Three-index conditions on a few orbitals: PPO, (12e, 10o)

The model geometry is linear, with these bond lengths in Å: P1–O 1.48; P1–P2 1.88. H is the Coulomb Hamiltonian of 12 electrons in the 10 natural orbitals of a ¹A₁ CASSCF/cc-pVDZ solution, with 13 inner orbitals (9 a₁, 2 b₁, 2 b₂) kept full. This finite model is defined by its integrals in double precision, and its lower bounds say nothing about the continuum.

Orbitals (C2v labels; main atomic weights):
1 (a₁): σ(P1–O, P1–P2); P1 3s 48%, P2 3p 23%
2 (b₁), 3 (b₂): π(P1–O, P1–P2); P1 3p 50%, P2 3p 36%
4 (a₁): σ(P1–O, P1–P2); O 2p 52%, P1 3p 24%
5 (b₁), 6 (b₂): nonbonding π; O 2p 71%, P2 3p 26%
7 (b₁), 8 (b₂): π*(P1–O, P1–P2); P1 3p 46%, P2 3p 30%
9 (a₁): σ*(P1–O, P1–P2); P1 3s 35%, P2 3p 25%, O 2p 19%
10 (a₁): σ*(P1–O, P1–P2); P1 3p 29%, P2 3p 21%, non-valence 33%

The determinant Φ with occupations |2222220000⟩ lies at −756.2678 hartree. E is H's lowest singlet eigenvalue, in millihartree (mEh) from there, and −E will be called the correlation energy. On which orbitals must T1 and T2′ be imposed to mend the DQG lower bound?

Energy bounds are rounded outwards (lower ones down, upper ones up). The gaps and percentages that follow come from the printed numbers.

⟨H⟩ is linear in the one- and two-electron density matrices (the moments), so its minimum under conditions that every state obeys is a lower bound, here certified in interval arithmetic. The minimizing moments are called the optimum. With annihilators a, occupations n = a†a and their total N, ⟨B†B⟩ ≥ 0 for any linear combination B of monomials aa (D), a†a† (Q) or a†a (G). For aaa (T1) or a†aa (T2), the three-electron terms cancel in ⟨B†B + BB†⟩ ≥ 0. T2′ is ⟨B†B + CC†⟩ ≥ 0, where C is of type a†aa and B adds single annihilators to it. The moments are spin-invariant, and obey the sum rules ⟨X(N − 12)⟩ = ⟨XS_z⟩ = 0 for X = 1 or a†a.

Full CI (3,588 ¹A₁ functions) gives a state Ψ with the leading weights |2222220000⟩ 0.902, |2222111100⟩ 0.015, |2221121010⟩ 0.010, |2221210110⟩ 0.010, |2222022000⟩ 0.0078, |2222200200⟩ 0.0078 and occupations 1.979, 1.978, 1.978, 1.956, 1.951, 1.951, 0.070, 0.070, 0.057, 0.013. Ψ proves E ≤ −153.376 and is numerically exact, so a lower bound's gap to that is its own slack. DQG gives E ≥ −173.4 in 0.5 s, a gap of 20.024 mEh, or 13% of the correlation energy.

Restricted to k orbitals, T1 and T2′ are matrices with one row for each operator, or k(2k² − k + 1) spin-adapted rows. The DQG optimum, with (uncertified) occupations 1.972, 1.967, 1.967, 1.953, 1.939, 1.939, 0.079, 0.079, 0.085, 0.020, violates them by over 10⁻⁵ on 2 of the 45 pairs, 35 of the 120 triples and 152 of the 210 quadruples of orbitals. An eigenvalue is the least value of a condition's mean square over B with coefficients of norm 1. Each line below adds the conditions on one of the most violated sets to DQG, or on all sets of a size at once, as separate matrices.
orbitals | rows | lowest eigenvalue | E ≥ | DQG gap closed
{5,8} | 14 | −0.0029 | −173.4 | 0%
{6,7} | 14 | −0.0029 | −173.4 | 0%
{2,6,7} | 48 | −0.0042 | −173.4 | 0%
{3,5,8} | 48 | −0.0042 | −173.4 | 0%
{5,7,8} | 48 | −0.0042 | −173.37 | 0.1%
{5,6,7,8} | 116 | −0.0089 | −173.07 | 1.6%
{2,6,7,8} | 116 | −0.0055 | −173.33 | 0.3%
{3,5,7,8} | 116 | −0.0055 | −173.33 | 0.3%
{2,5,6,7} | 116 | −0.0053 | −173.27 | 0.6%
all pairs | 630 | – | −173.4 | 0%
all triples | 5760 | – | −172.28 | 5.6%

Now grow the best of those quadruples, 5, 6 [nonbonding π] and 7, 8 [π*(P1–O, P1–P2)], by adding each time the orbital that exposes the lowest eigenvalue. The DQG optimum violates T2′ on the set. Take B₁ = a†₆↓a₆↑a₅↑ and B₂ = a†₇↓a₇↑a₅↑ (braces are anticommutators).
rounded mean of | Ψ | DQG
{B₁†, B₁} = n₅↑n₆↑(1−n₆↓) + (1−n₅↑)(1−n₆↑)n₆↓ = n₆↓ + n₅↑n₆↑ − n₅↑n₆↓ − n₆↑n₆↓ | 0.0134 | 0.0077
{B₂†, B₂} = n₅↑n₇↑(1−n₇↓) + (1−n₅↑)(1−n₇↑)n₇↓ | 0.0068 | 0.0010
{B₁†, B₂} = [n₅↑ + (1−n₅↑)]a†₆↑a†₇↓a₇↑a₆↓ = a†₆↑a†₇↓a₇↑a₆↓ | 0.0014 | 0.0054
In the last column the cross term's size exceeds the Cauchy–Schwarz limit √(0.0077×0.0010) = 0.0028. For B = B₁ − 2B₂, ⟨B†B + BB†⟩ = 0.0077 + 4×0.0010 − 4×0.0054 = −0.0099, against 0.0350 in Ψ. With 116 rows on {5,6,7,8} (0.6 s), E ≥ −173.07: 1.6% of the DQG gap is closed.

Adding orbital 1, 2, 3, 4, 9 or 10 would expose an eigenvalue of −0.00095, −0.0040, −0.0040, −0.00023, −0.00002 or −0.00009, so 2 [π(P1–O, P1–P2)] is next. The previous optimum violates T1 on the enlarged set. For B = a₇↑a₅↑a₂↑, {B†, B} = n₂↑n₅↑n₇↑ + (1−n₂↑)(1−n₅↑)(1−n₇↑) = 1 − n₂↑ − n₅↑ − n₇↑ + n₂↑n₅↑ + n₂↑n₇↑ + n₅↑n₇↑ has the mean 0.0018 in Ψ, but −0.0015 in that optimum.
The previous optimum violates T2′ on the enlarged set. Take B₁ = a†₆↑a₅↑a₂↑ and B₂ = a†₈↑a₇↑a₂↑.
rounded mean of | Ψ | optimum
{B₁†, B₁} = n₂↑n₅↑(1−n₆↑) + (1−n₂↑)(1−n₅↑)n₆↑ = n₆↑ + n₂↑n₅↑ − n₂↑n₆↑ − n₅↑n₆↑ | 0.0200 | 0.0268
{B₂†, B₂} = n₂↑n₇↑(1−n₈↑) + (1−n₂↑)(1−n₇↑)n₈↑ | 0.0211 | 0.0189
{B₁†, B₂} = [n₂↑ + (1−n₂↑)]a†₅↑a†₈↑a₇↑a₆↑ = a†₅↑a†₈↑a₇↑a₆↑ | 0.0187 | 0.0239
In the last column the cross term's size exceeds the Cauchy–Schwarz limit √(0.0268×0.0189) = 0.0225. For B = B₁ − B₂, ⟨B†B + BB†⟩ = 0.0268 + 0.0189 − 2×0.0239 = −0.0021, against 0.0037 in Ψ. With 230 rows on {2,5,6,7,8} (0.5 s), E ≥ −172.77: 3.1% of the DQG gap is closed.

Adding orbital 1, 3, 4, 9 or 10 would expose an eigenvalue of −0.0025, −0.0063, −0.0010, −0.00046 or −0.00049, so 3 [π(P1–O, P1–P2)] is next. The previous optimum violates T1 on the enlarged set. Take B₁ = a₇↑a₆↑a₃↑, B₂ = a₈↑a₅↑a₃↑, B₃ = a₈↑a₆↑a₂↑ and B₄ = a₇↑a₅↑a₂↑.
rounded mean of | Ψ | optimum
{B₁†, B₁} = n₃↑n₆↑n₇↑ + (1−n₃↑)(1−n₆↑)(1−n₇↑) = 1 − n₃↑ − n₆↑ − n₇↑ + n₃↑n₆↑ + n₃↑n₇↑ + n₆↑n₇↑ | 0.0283 | 0.0349
{B₂†, B₂} = n₃↑n₅↑n₈↑ + (1−n₃↑)(1−n₅↑)(1−n₈↑) | 0.0210 | 0.0224
{B₃†, B₃} = n₂↑n₆↑n₈↑ + (1−n₂↑)(1−n₆↑)(1−n₈↑) | 0.0098 | 0.0078
{B₄†, B₄} = n₂↑n₅↑n₇↑ + (1−n₂↑)(1−n₅↑)(1−n₇↑) | 0.0018 | 0.0004
{B₁†, B₂} = [n₃↑ + (1−n₃↑)]a†₆↑a†₇↑a₈↑a₅↑ = a†₆↑a†₇↑a₈↑a₅↑ | 0.0187 | 0.0235
{B₁†, B₃} = [n₆↑ + (1−n₆↑)]a†₃↑a†₇↑a₈↑a₂↑ = a†₃↑a†₇↑a₈↑a₂↑ | 0.0075 | 0.0114
{B₁†, B₄} = [n₇↑ + (1−n₇↑)]a†₃↑a†₆↑a₅↑a₂↑ = a†₃↑a†₆↑a₅↑a₂↑ | 0.0000 | −0.0036
{B₂†, B₃} = [n₈↑ + (1−n₈↑)]a†₃↑a†₅↑a₆↑a₂↑ = a†₃↑a†₅↑a₆↑a₂↑ | −0.0004 | 0.0024
{B₂†, B₄} = [n₅↑ + (1−n₅↑)]a†₃↑a†₈↑a₇↑a₂↑ = a†₃↑a†₈↑a₇↑a₂↑ | 0.0001 | −0.0014
{B₃†, B₄} = [n₂↑ + (1−n₂↑)]a†₆↑a†₈↑a₇↑a₅↑ = a†₆↑a†₈↑a₇↑a₅↑ | 0.0002 | −0.0001
For B = B₁ − B₂ − B₃ + B₄, the last column gives ⟨B†B + BB†⟩ = 0.0349 + 0.0224 + 0.0078 + 0.0004 − 2×0.0235 − 2×0.0114 − 2×0.0036 + 2×0.0024 + 2×0.0014 + 2×0.0001 = −0.0037, against 0.0071 in Ψ.
The previous optimum violates T2′ on the enlarged set. Take B₁ = a†₃↑a₅↑a₂↑ and B₂ = a†₈↑a₇↑a₅↑.
rounded mean of | Ψ | optimum
{B₁†, B₁} = n₂↑(1−n₃↑)n₅↑ + (1−n₂↑)n₃↑(1−n₅↑) = n₃↑ − n₂↑n₃↑ + n₂↑n₅↑ − n₃↑n₅↑ | 0.0099 | 0.0168
{B₂†, B₂} = n₅↑n₇↑(1−n₈↑) + (1−n₅↑)(1−n₇↑)n₈↑ | 0.0098 | 0.0069
{B₁†, B₂} = −[n₅↑ + (1−n₅↑)]a†₂↑a†₈↑a₇↑a₃↑ = −a†₂↑a†₈↑a₇↑a₃↑ | −0.0075 | −0.0114
In the last column the cross term's size exceeds the Cauchy–Schwarz limit √(0.0168×0.0069) = 0.0108. For B = 2B₁ + 3B₂, ⟨B†B + BB†⟩ = 4×0.0168 + 9×0.0069 − 12×0.0114 = −0.0075, against 0.0378 in Ψ. With 402 rows on {2,3,5,6,7,8} (0.9 s), E ≥ −171.24: 11% of the DQG gap is closed.

Adding orbital 1, 4, 9 or 10 would expose an eigenvalue of −0.0031, −0.00022, −0.00047 or −0.00083, so 1 [σ(P1–O, P1–P2)] is next. The previous optimum violates T1 on the enlarged set. Take B₁ = a₅↑a₁↓a₁↑, B₂ = a₅↑a₂↓a₂↑ and B₃ = a₇↓a₇↑a₅↑.
rounded mean of | Ψ | optimum
{B₁†, B₁} = n₁↑n₁↓n₅↑ + (1−n₁↑)(1−n₁↓)(1−n₅↑) = 1 − n₁↑ − n₁↓ − n₅↑ + n₁↑n₁↓ + n₁↑n₅↑ + n₁↓n₅↑ | 0.9585 | 0.9563
{B₂†, B₂} = n₂↑n₂↓n₅↑ + (1−n₂↑)(1−n₂↓)(1−n₅↑) | 0.9581 | 0.9540
{B₃†, B₃} = n₅↑n₇↑n₇↓ + (1−n₅↑)(1−n₇↑)(1−n₇↓) | 0.0048 | 0.0065
{B₁†, B₂} = [n₅↑ + (1−n₅↑)]a†₁↑a†₁↓a₂↓a₂↑ = a†₁↑a†₁↓a₂↓a₂↑ | 0.0028 | 0.0056
{B₁†, B₃} = [n₅↑ + (1−n₅↑)]a†₁↑a†₁↓a₇↓a₇↑ = a†₁↑a†₁↓a₇↓a₇↑ | −0.0218 | −0.0502
{B₂†, B₃} = [n₅↑ + (1−n₅↑)]a†₂↑a†₂↓a₇↓a₇↑ = a†₂↑a†₂↓a₇↓a₇↑ | −0.0538 | −0.0659
For B = B₁ + B₂ + 15B₃, the last column gives ⟨B†B + BB†⟩ = 0.9563 + 0.9540 + 225×0.0065 + 2×0.0056 − 30×0.0502 − 30×0.0659 = −0.0990, against 0.7342 in Ψ.
The previous optimum violates T2′ on the enlarged set. Take B₁ = a†₂↓a₃↑a₁↑, B₂ = a†₃↓a₂↑a₁↑ and B₃ = a†₁↓a₃↑a₂↑.
rounded mean of | Ψ | optimum
{B₁†, B₁} = n₁↑(1−n₂↓)n₃↑ + (1−n₁↑)n₂↓(1−n₃↑) = n₂↓ − n₁↑n₂↓ + n₁↑n₃↑ − n₂↓n₃↑ | 0.00751 | 0.00996
{B₂†, B₂} = n₁↑n₂↑(1−n₃↓) + (1−n₁↑)(1−n₂↑)n₃↓ | 0.00751 | 0.00996
{B₃†, B₃} = (1−n₁↓)n₂↑n₃↑ + n₁↓(1−n₂↑)(1−n₃↑) | 0.00664 | 0.00446
{B₁†, B₂} = −[n₁↑ + (1−n₁↑)]a†₃↑a†₃↓a₂↓a₂↑ = −a†₃↑a†₃↓a₂↓a₂↑ | −0.00178 | −0.00310
{B₁†, B₃} = −[n₃↑ + (1−n₃↑)]a†₁↑a†₁↓a₂↓a₂↑ = −a†₁↑a†₁↓a₂↓a₂↑ | −0.00284 | −0.00559
{B₂†, B₃} = [n₂↑ + (1−n₂↑)]a†₁↑a†₁↓a₃↓a₃↑ = a†₁↑a†₁↓a₃↓a₃↑ | 0.00284 | 0.00559
For B = 2B₁ − 2B₂ + 5B₃, the last column gives ⟨B†B + BB†⟩ = 4×0.00996 + 4×0.00996 + 25×0.00446 + 8×0.00310 − 20×0.00559 − 20×0.00559 = −0.00762, against 0.12672 in Ψ. With 644 rows on {1,2,3,5,6,7,8} (1.2 s), E ≥ −170.56: 14% of the DQG gap is closed.

Adding orbital 4, 9 or 10 would expose an eigenvalue of −0.0029, −0.0065 or −0.0020, so 9 [σ*(P1–O, P1–P2)] is next. With 968 rows on {1,2,3,5,6,7,8,9} (2.0 s), E ≥ −168.21: 26% of the DQG gap is closed.

Adding orbital 4 or 10 would expose an eigenvalue of −0.0064 or −0.0059, so 4 [σ(P1–O, P1–P2)] is next. With 1,386 rows on {1,2,3,4,5,6,7,8,9} (4.9 s), E ≥ −164.49: 44% of the DQG gap is closed.

Orbital 10 [σ*(P1–O, P1–P2)] comes last. With 1,910 rows on {1,2,3,4,5,6,7,8,9,10} (8.7 s), E ≥ −154.486: 94% of the DQG gap is closed, and 1.110 mEh (0.72% of the correlation energy) is left.